Choosing N-representability conditions beyond P, Q and G: one C–C π bond and two C–H σ bonds of methylketene with its C2–H8 bond stretched to 1.75 Å

Methylketene (C₃H₄O, SMILES CC=C=O, with its heavy atoms numbered from the left), with its C2–H8 bond stretched from 1.08 to 1.75 Å. Bond lengths in Å: C2–C3 1.29; C1–H5 1.09. We keep 6 electrons in 6 atom-centred combinations of RHF/cc-pVDZ orbitals, and freeze the other 24. They are 1 = sp(C1→H5), 2 = s(H5), 3 = sp(C2→H8), 4 = s(H8), 5 = p(C2), 6 = p(C3).

H = Σ h_pq E_pq + ½ Σ (pq|rs)(E_pq E_rs − δ_qr E_ps), where E_pq = a_p†a_q + b_p†b_q, and a and b annihilate up and down electrons. Our bounds are for this finite model, defined by these rounded integrals, with h_pq = h_qp, (pq|rs) = (qp|rs) = (rs|pq) and all others zero. All energies are in millihartree.
h11 = −1955, h22 = −1669, h33 = −2226, h44 = −1621, h55 = −2064, h66 = −1561, h12 = −424, h13 = 84, h14 = −8, h23 = −3, h24 = −7, h34 = −133, h56 = −220
(11|11) = 800, (11|22) = 498, (11|33) = 280, (11|44) = 178, (11|55) = 292, (11|66) = 209, (22|22) = 805, (22|33) = 210, (22|44) = 139, (22|55) = 223, (22|66) = 194, (33|33) = 688, (33|44) = 357, (33|55) = 551, (33|66) = 323, (44|44) = 664, (44|55) = 277, (44|66) = 201, (55|55) = 589, (55|66) = 347, (66|66) = 614
(12|12) = 16, (13|13) = 2, (15|15) = 1, (16|16) = 1, (34|34) = 10, (35|35) = 49, (36|36) = 3, (45|45) = 2, (46|46) = 1, (56|56) = 10
(11|12) = 4, (11|13) = 4, (11|14) = 6, (11|23) = −5, (11|24) = −2, (11|34) = −6, (11|56) = 3, (22|12) = 30, (22|13) = −1, (22|14) = 4, (22|23) = −7, (22|24) = −5, (22|34) = −3, (22|56) = 4, (33|12) = −5, (33|13) = 9, (33|14) = −2, (33|23) = 3, (33|24) = 1, (33|34) = −17, (33|56) = −2, (44|12) = −4, (44|13) = 3, (44|14) = −2, (44|23) = 4, (44|24) = −4, (44|34) = −9, (44|56) = 2, (55|12) = −3, (55|13) = 3, (55|14) = −2, (55|23) = 1, (55|24) = 1, (55|34) = −19, (55|56) = 2, (66|12) = 2, (66|13) = 1, (66|14) = −1, (66|24) = 1, (66|34) = −1, (66|56) = −6
(12|13) = −1, (15|35) = −1, (25|35) = 1, (34|56) = 1, (35|36) = −3, (35|45) = −1, (35|46) = 1, (36|46) = 1

How cheaply can we bound the energy E of the lowest singlet to within 0.1? The variational 2-RDM (two-electron reduced density matrix) lower bound, or bootstrap, is a semidefinite program. Its unknowns are the one- and two-body moments (expectation values), and it minimizes ⟨H⟩ under conditions that the true state meets. The moments that it finds, the minimizer, need not be those of any state. They can be taken real, and averaged over spin rotations and the changes of orbitals' signs that leave H unchanged. We start with the sum rules ⟨N⟩ = 6, ⟨E_pq N⟩ = 6⟨E_pq⟩ and ⟨S²⟩ = 0, and with ⟨O†O⟩ ≥ 0 for every O that removes two electrons (the P condition), adds two (Q) or moves one (G). At each step we try further conditions, going on to larger ones, up to a limit, if none gains much. We shortlist them by their results, and from that list keep the cheapest that meets the target, or else the cheapest that gains at least half as much as the best.

For orbital 1, say, α1 = a1†a1, β1 = b1†b1, α1′ = 1 − α1, n1 = E11, q1 = n1 − 1, S1 is its spin, and s1 projects on single occupation. A configuration lists the number of electrons in each orbital. The upper bound comes from a trial state, here the lowest singlet eigenvector, at −8089.369. Its main configurations, with their weights rounded down, are 111111 24.2%, 111120 11.5%, 201111 11.0%, 021111 6.3%, 112011 6.1%, 201120 4.9%. Numbers are computed in floating point unless they are called proved. Proved bounds are rounded outwards. Unproved energies and gains can be off by 1 in their last digit, as we round them so that they add up. Working uses the printed numbers, an expectation value given without working uses the unrounded moments, and a 0 may be a small number rounded.

Step 1. P, Q and G give −8091.484, which leaves a gap of 2.115. We show a few of the moments, rounded, in units of 10⁻⁴. We mostly pick ones that differ a lot from the trial state's, or that a test below depends on.
moment | meaning | trial state | minimizer
S1·S3 | spin correlation of sp(C1→H5) and sp(C2→H8) | −105 | −192
S1·S4 | spin correlation of sp(C1→H5) and s(H8) | 31 | 106
S2·S3 | spin correlation of s(H5) and sp(C2→H8) | 50 | 131
S3·S5 | spin correlation of sp(C2→H8) and p(C2) | 234 | 285
S5·S6 | spin correlation of p(C2) and p(C3) | −4524 | −4576
E31 | an electron from sp(C1→H5) to sp(C2→H8) | −1412 | −1453
E53² | a pair from sp(C2→H8) to p(C2) | −67 | −141
Against the trial state, the minimizer changes the terms of H that move no electrons by −3.42. Among the others, it saves most on moving an electron from sp(C1→H5) to sp(C2→H8) (−0.85), then a pair from sp(C2→H8) to p(C2) (−0.36).

To find the numbered tests, we scan thousands of simple inequalities at the minimizer, and pick a few that it breaks, favouring short ones with a large estimated gain.

Erdahl's T2 condition is ⟨O†O + OO†⟩ ≥ 0 for any sum O of products of a creator followed by two annihilators. The three-body terms cancel.
(1) This tests the amplitude for moving a pair from sp(C2→H8) to p(C2) with the T2 operators u = a3†a5a6, v = b3†a5b6 and w = b5†b3a6, writing (u,v) for ⟨u†v + vu†⟩.
(u,u) = ⟨α3′α5α6 + α3α5′α6′⟩ = ⟨α3 − α3α5 − α3α6 + α5α6⟩ = 5240 − 3117 − 2121 + 0 = 2
(v,v) = ⟨β3′α5β6 + β3α5′β6′⟩ = ⟨β3 − β3α5 − β3β6 + α5β6⟩ = 5240 − 2927 − 2121 + 3051 = 3243
(w,w) = ⟨β3β5′α6 + β3′β5α6′⟩ = ⟨β5 − β3β5 + β3α6 − β5α6⟩ = 5919 − 3117 + 2313 − 3051 = 2064
(u,v) = ⟨a3†b6†b3a6⟩ = 192
(u,w) = ⟨a5†b5†b3a3⟩ = −70
(v,w) = 0
For O = 18u − v + w, (O,O) = 324(2) + 3243 + 2064 − 36(192) + 36(−70) − 2(0) = −3477, which is impossible. The trial state gives 2608.

T2′ extends T2 by letting each of its two squares add its own single annihilators, on any of the same orbitals, to O. Braces limit O to some orbitals. Three sets in braces give the orbitals for each of O's three factors. Doublet or quartet limits O to that spin.
A condition's cost is its number of Lagrange multipliers: one for an equation or inequality, and r(r + 1)/2 for each spin block with r rows, which makes 2034 for P, Q and G. Its least eigenvalue is that of its matrix at the current minimizer, in the moments' units, with a row for each distinct product of operators. Its gain is the rise in the bound when we add it and solve again.
To search for good orbitals for a type of condition, we estimate the gains of many choices, solve with up to three of the most promising, and list the best. Other candidates may just take the orbitals of a numbered test. In all we solve with 15 conditions, and list 7.
condition | cost | least eigenvalue | gain
T2 on {3,5}†{6}{3,5} | 46 | −17 | 0.287
T2′ on {5,6} | 81 | −0.28 | 0.000
doublet T2 on {3,4,6}†{4,6}{5,6} | 231 | −30 | 0.666
T2 on {2,3,4,5,6}†{5}{3,5,6} | 380 | −32 | 0.776
T2 on {3,5,6} | 423 | −22 | 0.457
T2′ on {3,5,6}†{5}{1,4,6} | 451 | −20 | 0.399
quartet T2 on {1,3,4,5,6}†{3,5,6}{4,5,6} | 465 | −28 | 1.093
We keep doublet T2 on {3,4,6}†{4,6}{5,6}, and the gap falls to 1.449.

Step 2.
moment | meaning | trial state | minimizer
q5 | excess electrons in p(C2) | 1850 | 1827
S1·S4 | spin correlation of sp(C1→H5) and s(H8) | 31 | 111
S2·S3 | spin correlation of s(H5) and sp(C2→H8) | 50 | 137
S2·S4 | spin correlation of s(H5) and s(H8) | −133 | −227
E31 | an electron from sp(C1→H5) to sp(C2→H8) | −1412 | −1466

(2) X = −q5 − q6, or 2 less the electrons in p(C2) and p(C3), takes integer values, so X² ≥ X.
⟨X⟩ = ⟨−q5 − q6⟩ = −1827 − (−1863) = 36
⟨X²⟩ = ⟨2 − s5 − s6 + 2 q5q6⟩ = 20000 − 6072 − 6068 + 2(−3927) = 6
⟨½X(X − 1)⟩ = ½(6) − ½(36) = −15, which is impossible. The trial state gives 2.5.

(3) This tests the amplitude for moving an electron from sp(C1→H5) to s(H8) with the T2 operators u = b4†a1a2 and v = b3†a2a3.
(u,u) = ⟨α1α2β4′ + α1′α2′β4⟩ = ⟨β4 + α1α2 − α1β4 − α2β4⟩ = 4809 + 34 − 2620 − 2188 = 35
(v,v) = ⟨α2α3β3′ + α2′α3′β3⟩ = ⟨β3 + α2α3 − α2β3 − α3β3⟩ = 5252 + 2384 − 2293 − 1790 = 3553
(u,v) = ⟨a3†b4†b3a1⟩ = −377
For O = 10u + v, (O,O) = 100(35) + 3553 + 20(−377) = −487, which is impossible. The trial state gives 123.

T1 is like T2, but for products of three annihilators. We can ask that a few orbitals have a positive reduced density matrix, with only the electron numbers and spins that the other orbitals can complete. Its higher moments are new unknowns, shared with any other condition on those orbitals. The Brillouin conditions are ⟨[H, E_pq]⟩ = 0, which holds in any eigenstate. A density matrix has a row for each allowed state. Higher moments are chosen to make the least eigenvalue as large as possible, even where kept conditions share them.
We solve with 13 conditions, and list 8.
condition | cost | least eigenvalue | gain
(3) with any coefficients | 3 | −4.7 | 0.085
density matrix of {5,6} | 15 | −1.9 | 0.108
Brillouin conditions | 15 | – | 0.002
doublet T2 on {1,2,3,4}†{5,6}{5,6} | 136 | −55 | 0.233
T2 on {1,2,3,4}†{5,6}{5,6} | 146 | −55 | 0.249
T1 on {3,4,5,6} | 220 | −14 | 0.388
density matrices of {1,2,4}, {3,5,6} and {4,5,6} | 315 | −1.0 | 0.580
quartet T2 on {2,3,4,5,6}†{3,5,6}{4,5,6} | 465 | −17 | 0.449
We keep T1 on {3,4,5,6}, and the gap falls to 1.061.

Step 3.
moment | meaning | trial state | minimizer
S1·S3 | spin correlation of sp(C1→H5) and sp(C2→H8) | −105 | −213
S1·S4 | spin correlation of sp(C1→H5) and s(H8) | 31 | 123
S2·S3 | spin correlation of s(H5) and sp(C2→H8) | 50 | 147
E31 | an electron from sp(C1→H5) to sp(C2→H8) | −1412 | −1469
E42E34 | electrons from s(H5) to s(H8) and from s(H8) to sp(C2→H8) | 1661 | 1757

(4) This tests the amplitude for moving an electron from s(H5) to sp(C2→H8) with the T2 operators u = b3†a1a2, v = b4†a1a2 and w = b4†a1a4.
(u,u) = ⟨α1α2β3′ + α1′α2′β3⟩ = ⟨β3 + α1α2 − α1β3 − α2β3⟩ = 67
(v,v) = ⟨α1α2β4′ + α1′α2′β4⟩ = ⟨β4 + α1α2 − α1β4 − α2β4⟩ = 36
(w,w) = ⟨α1α4β4′ + α1′α4′β4⟩ = ⟨β4 + α1α4 − α1β4 − α4β4⟩ = 3576
(u,v) = ⟨b4†b3 − b4†b3α1 − b4†b3α2⟩ = 23
(u,w) = ⟨−a4†b3†b4a2⟩ = −482
(v,w) = ⟨a4†a2α1 − a4†a2β4⟩ = −45
For O = 8u − 3v + w, (O,O) = 64(67) + 9(36) + 3576 − 48(23) + 16(−482) − 6(−45) = −358, which is impossible. The trial state gives 200.

The stability condition is ⟨[O†, [H, O]]⟩ ≥ 0 for every combination O of the E_pq, which keeps N and S and so can't lower the energy.
We solve with 15 conditions, and list 9.
condition | cost | least eigenvalue | gain
(4) with any coefficients | 6 | −4.9 | 0.062
Brillouin conditions | 15 | – | 0.003
T2 on {3,4}†{1}{2,4} | 46 | −5.2 | 0.063
doublet T2 on {1,2,3,4}†{6}{5,6} | 78 | −42 | 0.128
T1 on {1,2,3,4} | 220 | −23 | 0.302
T2′ on {1,2,3,4}†{6}{5,6} | 310 | −42 | 0.136
density matrices of {1,2,4}, {3,5,6} and {4,5,6} | 315 | −1.0 | 0.238
T2 on {1,2,3,4,6}†{6}{3,5,6} | 380 | −42 | 0.165
stability condition | 666 | – | 0.000
We keep T1 on {1,2,3,4}, and the gap falls to 0.759.

Step 4.
moment | meaning | trial state | minimizer
S1·S3 | spin correlation of sp(C1→H5) and sp(C2→H8) | −105 | −126
S2·S3 | spin correlation of s(H5) and sp(C2→H8) | 50 | 68
S2·S4 | spin correlation of s(H5) and s(H8) | −133 | −155
E31 | an electron from sp(C1→H5) to sp(C2→H8) | −1412 | −1437
E31E43 | electrons from sp(C1→H5) to sp(C2→H8) and from sp(C2→H8) to s(H8) | −1540 | −1568
Against the trial state, the minimizer changes the terms of H that move no electrons by −1.11. Among the others, it saves most on moving an electron from sp(C1→H5) to sp(C2→H8) (−0.52), then a pair from sp(C2→H8) to p(C2) (−0.28).

(5) This tests the amplitude for moving an electron from sp(C1→H5) to s(H8) with the T2 operators u = b4†a1a2, v = b3†a1a2, w = b3†a2a3 and x = b1†a1a2.
(u,u) = ⟨α1α2β4′ + α1′α2′β4⟩ = ⟨β4 + α1α2 − α1β4 − α2β4⟩ = 35
(v,v) = ⟨α1α2β3′ + α1′α2′β3⟩ = ⟨β3 + α1α2 − α1β3 − α2β3⟩ = 68
(w,w) = ⟨α2α3β3′ + α2′α3′β3⟩ = ⟨β3 + α2α3 − α2β3 − α3β3⟩ = 3503
(x,x) = ⟨α1β1′α2 + α1′β1α2′⟩ = ⟨β1 − α1β1 + α1α2 − β1α2⟩ = 52
(u,v) = ⟨b4†b3 − b4†b3α1 − b4†b3α2⟩ = 20
(u,w) = ⟨a3†b4†b3a1⟩ = −354
(u,x) = ⟨b4†b1 − b4†b1α1 − b4†b1α2⟩ = −6
(v,w) = ⟨−a3†a1α2 + a3†a1β3⟩ = −132
(v,x) = ⟨b3†b1 − b3†b1α1 − b3†b1α2⟩ = −1
(w,x) = ⟨a1†b3†b1a3⟩ = 84
For O = 20u − 2v + 2w − x, (O,O) = 400(35) + 4(68) + 4(3503) + 52 − 80(20) + 80(−354) − 40(−6) − 8(−132) + 4(−1) − 4(84) = −628, which is impossible. The trial state gives 172. Mixing in 628/800 ≈ 78% of the trial state would repair it, so alone it can close at most that much of the gap.

We solve with 24 conditions, and list 12.
condition | cost | least eigenvalue | gain
(5) alone | 1 | – | 0.060
(5) with any coefficients | 10 | −1.8 | 0.062
T2′ on {1,2} | 81 | 13 | 0.000
doublet T2 on {1,2,3,4}†{5,6}{5,6} | 136 | −65 | 0.032
T2 on {1,2,3,4}†{5,6}{5,6} | 146 | −65 | 0.032
T2′ on {1,2,3,4}†{5,6}{5,6} | 416 | −65 | 0.032
quartet T2 on {2,3,4,5,6}†{3,5,6}{4,5,6} | 465 | −6.8 | 0.153
T2′ on {3,5,6} | 606 | −4.3 | 0.046
stability condition | 666 | – | 0.000
T2 on {1,3,4,5,6}†{6}{3,4,5,6} | 750 | −7.2 | 0.098
density matrix of {1,3,4,5} | 860 | −0.28 | 0.498
T1 on {1,3,4,5,6} | 875 | −13 | 0.281
We keep the density matrix of {1,3,4,5}, and the gap falls to 0.261.

Step 5.
moment | meaning | trial state | minimizer
q3q5 | excess electrons in sp(C2→H8) times excess electrons in p(C2) | −181 | −204
q3q6 | excess electrons in sp(C2→H8) times excess electrons in p(C3) | 178 | 198
q4q6 | excess electrons in s(H8) times excess electrons in p(C3) | −187 | −204
E31 | an electron from sp(C1→H5) to sp(C2→H8) | −1412 | −1418
E53² | a pair from sp(C2→H8) to p(C2) | −67 | −75

We solve with 15 conditions, and list 11.
condition | cost | least eigenvalue | gain
Brillouin conditions | 15 | – | 0.002
doublet T2 on {1,2,3}†{6}{5,6} | 45 | −45 | 0.014
T2′ on {1,2,3}†{6}{5,6} | 196 | −45 | 0.014
density matrices of {1,2,3}, {1,2,4}, {3,5,6} and {4,5,6} | 420 | −0.34 | 0.083
T2′ on {3,5,6} | 606 | −1.1 | 0.022
quartet T2 on {3,4,6}†{1,3,4,5,6}{2,3,4,5,6} | 1035 | −38 | 0.043
density matrices of {1,3,5,6} and {2,3,5,6} | 1720 | −0.62 | 0.168
all of T1 | 2695 | −66 | 0.079
T2′ on {1,2,5,6} | 2928 | −138 | 0.017
T2′ on {1,2,3,6}†{1,2,3,6}{1,2,5,6} | 6073 | −108 | 0.059
doublet T2 on {1,2,4,5,6}†{1,2,5,6}{1,2,4,5,6} | 7260 | −120 | 0.026
We keep the density matrices of {1,3,5,6} and {2,3,5,6}, and the gap falls to 0.093.

These five additions cost 3251, and meet the target. Leaving out each addition in turn would lose 0.000, 0.000, 0.048, 0.464 and 0.168. So doublet T2 on {3,4,6}†{4,6}{5,6}, the costliest that the target can spare, could now be dropped, which would save 231 and leave a gap of 0.093. For comparison, P, Q and G would leave 0.341 with all of T1 at a cost of 2695, or 0.041 with all of T2′ at a cost of 30201.

For the conditions that we kept, the Lagrange multipliers write H as a constant plus terms with nonnegative expectation values (a sum-of-squares certificate, too long to print). Rounding them and the trial state, checking in exact arithmetic and rounding the result outwards proves −8089.463 ≤ E ≤ −8089.369.
Evaluating the certificate in the trial state shows where the remaining gap is, rounded so as to add up: 0.008 in P, 0.003 in Q, 0.042 in G, 0.021 in T1 on {1,2,3,4}, 0.009 in the density matrix of {1,3,4,5} and 0.010 in the density matrices of {1,3,5,6} and {2,3,5,6}. The other conditions have under 0.001 each.